Is Seidl's plan optimal for three electrons with a softened Coulomb repulsion?

On a continuous line, the unit cells from x = 0 to 13 have constant densities ρ = A 0.05, B 0.05, C 0.1, D 0.1, E 0.1, F 0.1, G 0.15, H 0.25, J 0.45, K 0.8, L 0.45, M 0.25, P 0.15. Pairs at distance d repel with w = 1/√(d² + 64). V is the least mean repulsion of any plan, a joint distribution of the 3 positions with density ρ.

Bounds on V are rounded outwards (lower ones down, upper ones up), and percentages come from the printed numbers. Numbers after “at least” are rounded down, and those after “within” up, as is the constant κ.

With ∫xρ = 25.45 and ∫x²ρ = 238.50, the mean d² of a pair is at most (238.50 − 647.7/3) = 22.6, which would need a fixed centre of mass. As w is falling and convex in d², V ≥ 0.322.

The running totals of ρ are 0.05, 0.1, 0.2, 0.3, 0.4, 0.5, 0.65, 0.9, 1.35, 2.15, 2.6, 2.85, 3. Seidl's plan puts particles where they reach t, t + 1 and t + 2, for t uniform in (0, 1), moving linearly through
t | positions | repulsion, at the unrounded positions
0 | 0, 8.22, 9.81 | 0.289
0.05 | 1, 8.33, 9.88 | 0.299
0.1 | 2, 8.44, 9.94 | 0.309
0.15 | 2.5, 8.56, 10 | 0.314
0.2 | 3, 8.67, 10.11 | 0.318
0.3 | 4, 8.89, 10.33 | 0.328
0.35 | 4.5, 9, 10.44 | 0.332
0.4 | 5, 9.06, 10.56 | 0.337
0.5 | 6, 9.19, 10.78 | 0.346
0.6 | 6.67, 9.31, 11 | 0.351
0.65 | 7, 9.38, 11.2 | 0.352
0.85 | 7.8, 9.63, 12 | 0.352
0.9 | 8, 9.69, 12.33 | 0.351
1 | 8.22, 9.81, 13 | 0.346
Integrating over t gives V ≤ 0.33629446. The plan would be optimal if w were convex in d, but w is concave below d ≈ 5.66. The tangent at d = 10.18 stays under w down to 0, and using it on that stretch makes w convex and gives V ≥ 0.32242282. The two differ because neighbours come within 1.45.

A plan on cell centres becomes a continuous one, with the same distances, when all particles slide together across their cells. This one gives V ≤ 0.33447:
probability | cells | d | repulsion, rounded
0.05 | AKL | 9, 10, 1 | 0.083045 + 0.078087 + 0.124035 = 0.285167
0.05 | BKL | 8, 9, 1 | 0.088388 + 0.083045 + 0.124035 = 0.295468
0.1 | CKL | 7, 8, 1 | 0.094072 + 0.088388 + 0.124035 = 0.306495
0.1 | DKL | 6, 7, 1 | 0.100000 + 0.094072 + 0.124035 = 0.318107
0.1 | EKL | 5, 6, 1 | 0.106000 + 0.100000 + 0.124035 = 0.330035
0.05 | FKL | 4, 5, 1 | 0.111803 + 0.106000 + 0.124035 = 0.341838
0.05 | FKM | 4, 6, 2 | 0.111803 + 0.100000 + 0.121268 = 0.333071
0.15 | GJP | 2, 6, 4 | 0.121268 + 0.100000 + 0.111803 = 0.333071
0.2 | HJM | 1, 4, 3 | 0.124035 + 0.111803 + 0.117041 = 0.352879
0.05 | HKK | 2, 2, 0 | 0.121268 + 0.121268 + 0.125000 = 0.367536
0.1 | JKK | 1, 1, 0 | 0.124035 + 0.124035 + 0.125000 = 0.373070

For a lower bound, take any plan and round each coordinate up or down at random, independently and without bias, to a mesh of spacing h. That adds a variance of h²/6 on average, so if w″ ≤ κ the repulsion rises by at most κh²/6 for each pair, or κh²/2 in all. Here w″ peaks at d² = 96, and κ = 0.000396 suffices. Whatever the plan, each cell's weight goes equally to its ends, giving node occupations m. So for any potential u on the nodes, the rounded plan costs at least the mesh bound, Σmu + min(repulsion − Σu), minimized over all their configurations. For h = 1, with an optimal u rounded:
x = 0, 1, 2, 3, 4, 5, 6, 7, 8, 9, 10, 11, 12, 13: m = 0.025, 0.05, 0.075, 0.1, 0.1, 0.1, 0.125, 0.2, 0.35, 0.625, 0.625, 0.35, 0.2, 0.075; u = 0, 0.00992, 0.0206, 0.03197, 0.04383, 0.05556, 0.0668, 0.07683, 0.08379, 0.08626, 0.08248, 0.07504, 0.06481, 0.0532
Rounded down, Σmu is 0.216898 and the minimum is 0.116208, with particles at 6, 9 and 11.

Finer meshes, with upper bounds from sliding plans across cells of side h (the best of which stands for V in gap/V), give
h | nodes | mesh bound | κh²/2, rounded up | V ≥ | V ≤ | gap/V | time
1 | 14 | 0.33310 | 0.00020 | 0.33290 | 0.33447 | 0.47% | 0.02 s
1/2 | 27 | 0.33368 | 0.00005 | 0.33363 | 0.33401 | 0.11% | 0.02 s
1/4 | 53 | 0.333817 | 0.000013 | 0.333804 | 0.333896 | 0.028% | 0.04 s
1/8 | 105 | 0.3338489 | 0.0000031 | 0.3338458 | 0.3338701 | 0.0073% | 0.1 s
1/16 | 209 | 0.3338584 | 0.0000008 | 0.3338576 | 0.3338635 | 0.0018% | 0.8 s
1/32 | 417 | 0.33386056 | 0.00000020 | 0.33386036 | 0.33386183 | 0.00044% | 4 s

In the finest mesh plan, particles can coincide, and the centre of mass has variance 0.63, against 1.4 in Seidl's. A particle's mean distance to its nearest neighbour, by its cell, is (uncertified)
cell | A | B | C | D | E | F | G | H | J | K | L | M | P
Seidl's plan | 7.78 | 6.89 | 6.06 | 5.28 | 4.49 | 3.62 | 2.78 | 2.03 | 1.51 | 1.69 | 1.51 | 2.03 | 2.78
mesh plan | 9.12 | 8.40 | 7.32 | 6.19 | 5.01 | 3.88 | 2.50 | 0.77 | 0.87 | 0.74 | 0.90 | 2.74 | 4.29

The best of these bounds are 0.33386036 ≤ V ≤ 0.33386183, so Seidl's plan is too high by at least 0.72%. Changing the range in w = 1/√(d² + s), and taking the better of the mesh h = 1/16 and the bounds from Seidl's plan:
s | V ≥ | V ≤ | Seidl's plan | which is
6.25 | 0.731707 | 0.731799 | 0.732054 | too high by at least 0.034%
25 | 0.47914 | 0.47917 | 0.48281 | too high by at least 0.75%
169 | 0.21873 | 0.21875 | 0.21997 | too high by at least 0.55%
576 | 0.122765 | 0.122766 | 0.123103 | too high by at least 0.27%